Concavity between exact solutions for a sextic potential on the line

(a) A particle on the line has H = −d²/dx² + V with V = 9x⁶ + 12x⁴ − 8x² (ħ²/2m = 1). E₀ is its lowest energy. Enclose E₀ using nearby potentials whose lowest states are known in closed form.
(b) As in (a), with V = 9x⁶ + 18x⁴ − 3x².

Bounds, including those on roots, are rounded outwards (lower ones down, upper ones up). Gaps and percentages come from the rounded numbers as printed.

(a) The ground state has no node, so work among even states. By symmetry all formulas are written for x > 0.

Let λ be the coefficient of x² in V, here −8. The lowest level E(λ) is a minimum of linear functions, so it is concave. With φ = e^(−3x⁴/4 − x²),
  Hφ = [(λ + 5)x² + 2]φ
  H(x²φ) = [(λ + 17)x⁴ + 10x² − 2]φ
  H(x⁴φ) = [(λ + 29)x⁶ + 18x⁴ − 12x²]φ
At λ = −12N − 5, H keeps polynomials of degree N in x², times φ. The N + 1 eigenfunctions so found have at most N nodes in x > 0, so they are the lowest.

N = 0, λ = −5: E = 2.

N = 1, λ = −17: the matrix [[2, −2], [−12, 10]] has the characteristic polynomial E² − 12E − 4, with lowest root 6 − 2√10, between −0.3246 and −0.3245.

N = 2, λ = −29: the matrix [[2, −2, 0], [−24, 10, −12], [0, −12, 18]] has the characteristic polynomial E³ − 30E² + 44E + 792, with lowest root between −4.2112 and −4.2111.

The chord from N = 0 to 1 lies under the curve, so E₀ ≥ (3/4)(2) + (1/4)(−0.3246) ≥ 1.4188. The chord from N = 2 to 1, continued, lies over it: E₀ ≤ (7/4)(−0.3245) − (3/4)(−4.2112) ≤ 2.5906.

A trial state does better. Take ψ = (1 + 3x²)φ with φ = e^(−3x²), so that ψ′/φ = −18x³. Averaging over the normalized φ², ⟨xⁿ⁺²⟩/⟨xⁿ⟩ = (n + 1)/12, so ⟨x²⟩ = 1/12, ⟨x⁴⟩ = 1/48, ⟨x⁶⟩ = 5/576, ⟨x⁸⟩ = 35/6912 and ⟨x¹⁰⟩ = 35/9216. Then
  norm = ⟨9x⁴ + 6x² + 1⟩ = 3/16 + 1/2 + 1 = 27/16
  kinetic = ⟨324x⁶⟩ = 45/16
  potential = ⟨81x¹⁰ + 162x⁸ + 9x⁶ − 36x⁴ − 8x²⟩ = 315/1024 + 105/128 + 5/64 − 3/4 − 2/3 = −647/3072
and E₀ ≤ (45/16 − 647/3072)/(27/16) = 7993/5184 < 1.5419.

So 1.4188 ≤ E₀ ≤ 1.5419, a gap of 4.7% of the zero-point energy (2.62). Numerically (uncertified) E₀ ≈ 1.50801. On the same scale the lower bound misses it by 3.4%, and the upper bounds 2.5906 and 1.5419 by 41% and 1.3%.

(b) Let λ be the coefficient of x² in V, here −3. With φ = e^(−3x⁴/4 − 3x²/2),
  Hφ = [λx² + 3]φ
  H(x²φ) = [(λ + 12)x⁴ + 15x² − 2]φ
  H(x⁴φ) = [(λ + 24)x⁶ + 27x⁴ − 12x²]φ
At λ = −12N, H keeps polynomials of degree N in x², times φ.

N = 0, λ = 0: E = 3.

N = 1, λ = −12: the matrix [[3, −2], [−12, 15]] has the characteristic polynomial E² − 18E + 21, with lowest root 9 − 2√15, between 1.254 and 1.2541.

N = 2, λ = −24: the matrix [[3, −2, 0], [−24, 15, −12], [0, −12, 27]] has the characteristic polynomial E³ − 45E² + 339E + 513, with lowest root between −1.2871 and −1.287.

The chord from N = 0 to 1 lies under the curve, so E₀ ≥ (3/4)(3) + (1/4)(1.254) ≥ 2.5635. The chord from N = 2 to 1, continued, lies over it: E₀ ≤ (7/4)(1.2541) − (3/4)(−1.2871) ≤ 3.16.

A trial state does better. Take ψ = (1 + 13x²/6)φ with φ = e^(−13x²/4), so that ψ′/φ = −169x³/12 − 13x/6. Averaging over the normalized φ², ⟨xⁿ⁺²⟩/⟨xⁿ⟩ = (n + 1)/13, so ⟨x²⟩ = 1/13, ⟨x⁴⟩ = 3/169, ⟨x⁶⟩ = 15/2197, ⟨x⁸⟩ = 105/28561 and ⟨x¹⁰⟩ = 945/371293. Then
  norm = ⟨169x⁴/36 + 13x²/3 + 1⟩ = 1/12 + 1/3 + 1 = 17/12
  kinetic = ⟨28561x⁶/144 + 2197x⁴/36 + 169x²/36⟩ = 65/48 + 13/12 + 13/36 = 403/144
  potential = ⟨169x¹⁰/4 + 247x⁸/2 + 875x⁶/12 + 5x⁴ − 3x²⟩ = 945/8788 + 1995/4394 + 4375/8788 + 15/169 − 3/13 = 4031/4394
and E₀ ≤ (403/144 + 4031/4394)/(17/12) < 2.6231.

So 2.5635 ≤ E₀ ≤ 2.6231, a gap of 2.2% of the zero-point energy (2.73). Numerically (uncertified) E₀ ≈ 2.61183. On the same scale the lower bound misses it by 1.8%, and the upper bounds 3.1600 and 2.6231 by 20% and 0.41%.